Anisotropic Rabi model with a Stark term: lowest level of a sector

A doublet (σz = ±1, σ₊ = σ₋† = |↑⟩⟨↓|) couples to an untruncated oscillator a. In units of a's quantum,
H = a†a + 2.5σz + 0.5σz a†a + 0.2(aσ₊ + a†σ₋) + (a†σ₊ + aσ₋).
Enclose the lowest energy E among the states that H connects to |0,↑⟩ (no quanta).

Bounds are rounded outwards (lower ones down, upper ones up). Gaps, misses and percentage errors come from the printed numbers.

aσ₋ annihilates |0,↑⟩, and a†σ₋ and a†σ₊ alternately generate |0,↑⟩, |1,↓⟩, |2,↑⟩, |3,↓⟩, |4,↑⟩, …. In this chain d(n) = ⟨n|H|n⟩ and β(n) = ⟨n−1|H|n⟩², counting sites from 0.
|2j,↑⟩: d(2j) = 2j + 2.5 + 0.5(2j) = 3j + 2.5, β(2j) = 2j.
|2j+1,↓⟩: d(2j+1) = (2j+1) − 2.5 − 0.5(2j+1) = j − 2, β(2j+1) = 0.04(2j+1).
Thus d = 2.5, −2, 5.5, −1, 8.5, 0, 11.5, 1, … and β = 0, 0.04, 2, 0.12, 4, 0.2, 6, 0.28, ….

For any weight q > 0, a link can lower the energy by at most qψ(n)² + (β/q)ψ(n−1)², by a completed square. So H ≥ diag R, with R(n) = d(n) − q(n) − β(n+1)/q(n+1) and q(0) = 0. The weights q(2j) = 1.25(2j) and q(2j+1) = 0.008(2j+1) give
R(2j) = 3j + 2.5 − 1.25(2j) − 5 = 0.5j − 2.5,
R(2j+1) = j − 2 − 0.008(2j+1) − 0.8 = 0.984j − 2.808.
So R = −2.5, −2.808, −2, −1.824, −1.5, … and E ≥ R(1) = −2.808.

Now keep sites 0 to 4 exact. For the tail, q(2j) = 1.25(2j) and q(2j+1) = 0.125(2j+1) give
R(2j) = 3j + 2.5 − 1.25(2j) − 0.32 = 0.5j + 2.18,
R(2j+1) = j − 2 − 0.125(2j+1) − 0.8 = 0.75j − 2.925.
Beyond site 4, R(n) ≥ R(5) = −1.425 ≥ x = −2.2704, so there the pivots of H − x, eliminated inwards by p(n) = d(n) − x − β(n+1)/p(n+1), are at least q(n). From q(5) = 0.625, rounding down:
p(4): 10.7704 − 0.2/0.625 → 10.4504
p(3): 1.2704 − 4/10.4504 → 0.8876
p(2): 7.7704 − 0.12/0.8876 → 7.6352
p(1): 0.2704 − 2/7.6352 → 0.0084
p(0): 4.7704 − 0.04/0.0084 → 0.0084
All are positive, so E ≥ −2.2704. The state ψ = (8, −200, 37, −14, 3) has Σψ² = 41638 and Σdψ² = 160 − 80000 + 7529.5 − 196 + 76.5 = −72430, and the links subtract 2(1600√0.04 + 7400√2 + 518√0.12 + 42√4) ≥ 22097.2, so ⟨H⟩ ≤ (−72430 − 22097.2)/41638 ≤ −2.2702.

The coupling lowers the level by S = d(1) − E ≈ 0.270. Each row is a separate certificate, whose pivots keep more digits than the worked ones.
last site kept | lower (pivots) | upper (chain cut there) | gap/S | time
1 | −2.81 | −2.00 | 3.0 | 3 ms
2 | −2.277 | −2.265 | 0.044 | 3 ms
3 | −2.2743 | −2.2689 | 0.020 | 3 ms
4 | −2.270333 | −2.270275 | 2.1e-4 | 2 ms
6 | −2.27029462 | −2.27029450 | 4.4e-7 | 3 ms
7 | −2.2702945403 | −2.2702945310 | 3.4e-8 | 3 ms

The bound −2.808 misses by 199% of S, of which 6.0% is ⟨R⟩ − R(1) and 94.0% the dropped squares. Uncertified, ⟨a†a⟩ ≈ 1.04 and ⟨σz⟩ ≈ −0.930.

Second-order perturbation theory about site 1 gives −2 − 0.04/4.5 − 2/7.5 ≈ −2.275556, which is too low by 1.9% of S. Without the even links (rotating-wave approximation) the lowest level is in the pair |0,↑⟩, |1,↓⟩, at 0.25 − √(2.25² + 0.04) ≈ −2.0089, which is too high by 97% of S.

With the couplings scaled by λ, new round weights, and the miss and S taken from each row's upper bound:
λ | bound from the least R | E | its miss/S
0.25 | −2.0507 | [−2.0172, −2.0171] | 196%
0.5 | −2.2025 | [−2.0686, −2.0685] | 196%
1.5 | −3.515 | [−2.599, −2.598] | 153%
2 | −5.23 | [−3.06, −3.05] | 208%
3 | −8.04 | [−4.61, −4.60] | 132%